Exact dimer ground states of a spin-(1, 1, ½) chain with one dimer and a lone spin per cell

Each cell n ∈ ℤ has spins aₙ, bₙ and cₙ of lengths 1, 1 and ½ (ħ = 1), in that order. With Tₙ = aₙ + bₙ,

H = D + λV, D = Σₙ 0.5 Tₙ², V = Σₙ [bₙ·Tₙ₊₁ − cₙ·Tₙ₊₁ + 2 aₙ₊₁·Tₙ].

Singlets on these dimers have energy 0. Bracket the range −λ₋ ≤ λ ≤ λ₊ in which no state is lower.

Bounds are rounded outwards (lower ones down, upper ones up), but values after ≈ are rounded to the nearest. Percentages come from the printed bounds.

If C is a spin, or a sum of spins, outside a dimer of total spin T, and has length at most ℓ, then −r T²/2 ≤ C·T ≤ ℓ T²/2, with r = 1 for ℓ = ½ and ℓ + 1 otherwise, the triplet being the worst case. H ≥ 0 as long as each dimer's term in D pays for its terms in λV.

For λ > 0, the terms of V, grouped by dimer, obey (bₙ₋₁ + aₙ₊₁)·Tₙ + aₙ₊₁·Tₙ − cₙ₋₁·Tₙ ≥ −(3 + 2 + 1/2) Tₙ²/2, so λ₊ ≥ 2/11. H is also the sum of the translates of

0.3 T₁² + 0.2 T₂² + λ[b₁·T₂ − c₁·T₂ + 2 a₂·T₁],

which on a₁…b₂ first turns negative at |λ| = 0.2290 for total spin ½, 0.1994 for 3/2, 0.3052 for 5/2 and 0.9919 for 7/2 (and no sooner for any other), so λ₊ ≥ 0.199.

Any state with ⟨λV⟩ < 0 wins once |λ| > ⟨D⟩/|⟨V⟩|. Trial states that gained little or nothing are left out. As a product state that repeats every cell, couple b₁ with a₂ to a singlet, so that ⟨b₁·a₂⟩ = −2; point c₁ up. Per cell this has ⟨D⟩ = 2 and ⟨V⟩ = −6, so λ₊ ≤ 1/3. The best state of a finite run, with singlets and unpolarized lone spins elsewhere, gives λ₊ ≤ 0.3047 on a₁…b₃ (total spin 2) and 0.2957 on c₁…b₄ (5/2). Matrix-product states of bond dimension χ give λ₊ ≤ 0.9731/3.7640 ≤ 0.2586 (χ = 4), 0.7359/3.1200 ≤ 0.2359 (χ = 8), 0.6795/2.9108 ≤ 0.2335 (χ = 16) and 0.6859/2.9440 ≤ 0.233 (χ = 32). Sharing each term among its copies in a cluster, equally or optimally, gives these lower bounds on λ₊:

best cluster tried of each length | equal shares | optimized | short of 0.233 by | time
a₁…b₂ | 0.198 | 0.199 | 15% | 0.03 s
c₁…b₃ | 0.196 | 0.200 | 14% | 0.04 s
a₁…a₃ | 0.179 | 0.210 | 9.9% | 0.08 s
a₁…b₃ | 0.203 | 0.221 | 5.2% | 0.7 s
c₁…b₄ | 0.203 | 0.221 | 5.2% | 3 s

So 0.221 ≤ λ₊ ≤ 0.233. The lower bound comes from the row a₁…b₃, and the upper from the state with χ = 32, by separate certificates that are not printed.

For λ < 0, the terms of −V, grouped by dimer, obey cₙ₋₁·Tₙ − (bₙ₋₁ + aₙ₊₁)·Tₙ − aₙ₊₁·Tₙ ≥ −(1 + 2 + 1) Tₙ²/2, so λ₋ ≥ 1/4. H is also the sum of the translates of

0.25 T₁² + 0.25 T₂² + λ[b₁·T₂ − c₁·T₂ + 2 a₂·T₁],

which on a₁…b₂ first turns negative at |λ| = 0.2697 for total spin ½, 0.3001 for 3/2, 0.3633 for 5/2 and 0.4062 for 7/2 (and no sooner for any other), so λ₋ ≥ 0.269.

As a product state that repeats every cell, point a₁, b₁ up and c₁ down. Per cell this has ⟨D⟩ = 3 and ⟨V⟩ = 7, so λ₋ ≤ 3/7 ≈ 0.4286. Finite runs give λ₋ ≤ 0.4205 on c₁…b₃ (total spin 0), 0.3735 on a₁…b₃ (0) and 0.3571 on c₁…b₄ (½). Matrix-product states give λ₋ ≤ 0.8315/2.4995 ≤ 0.3327 (χ = 8), 0.5848/1.8450 ≤ 0.317 (χ = 16) and 0.5981/1.9107 ≤ 0.3131 (χ = 32). Clusters give these lower bounds on λ₋:

best cluster tried of each length | equal shares | optimized | short of 0.3131 by | time
a₁…b₂ | 0.269 | 0.269 | 14% | 0.03 s
a₁…c₂ | 0.269 | 0.269 | 14% | 0.04 s
b₁…b₃ | 0.234 | 0.278 | 11% | 0.1 s
a₁…b₃ | 0.2489 | 0.281 | 10% | 0.7 s
c₁…b₄ | 0.262 | 0.286 | 8.7% | 4 s

So 0.286 ≤ λ₋ ≤ 0.3131. The lower bound comes from the row c₁…b₄, and the upper from the state with χ = 32, by separate certificates that are not printed.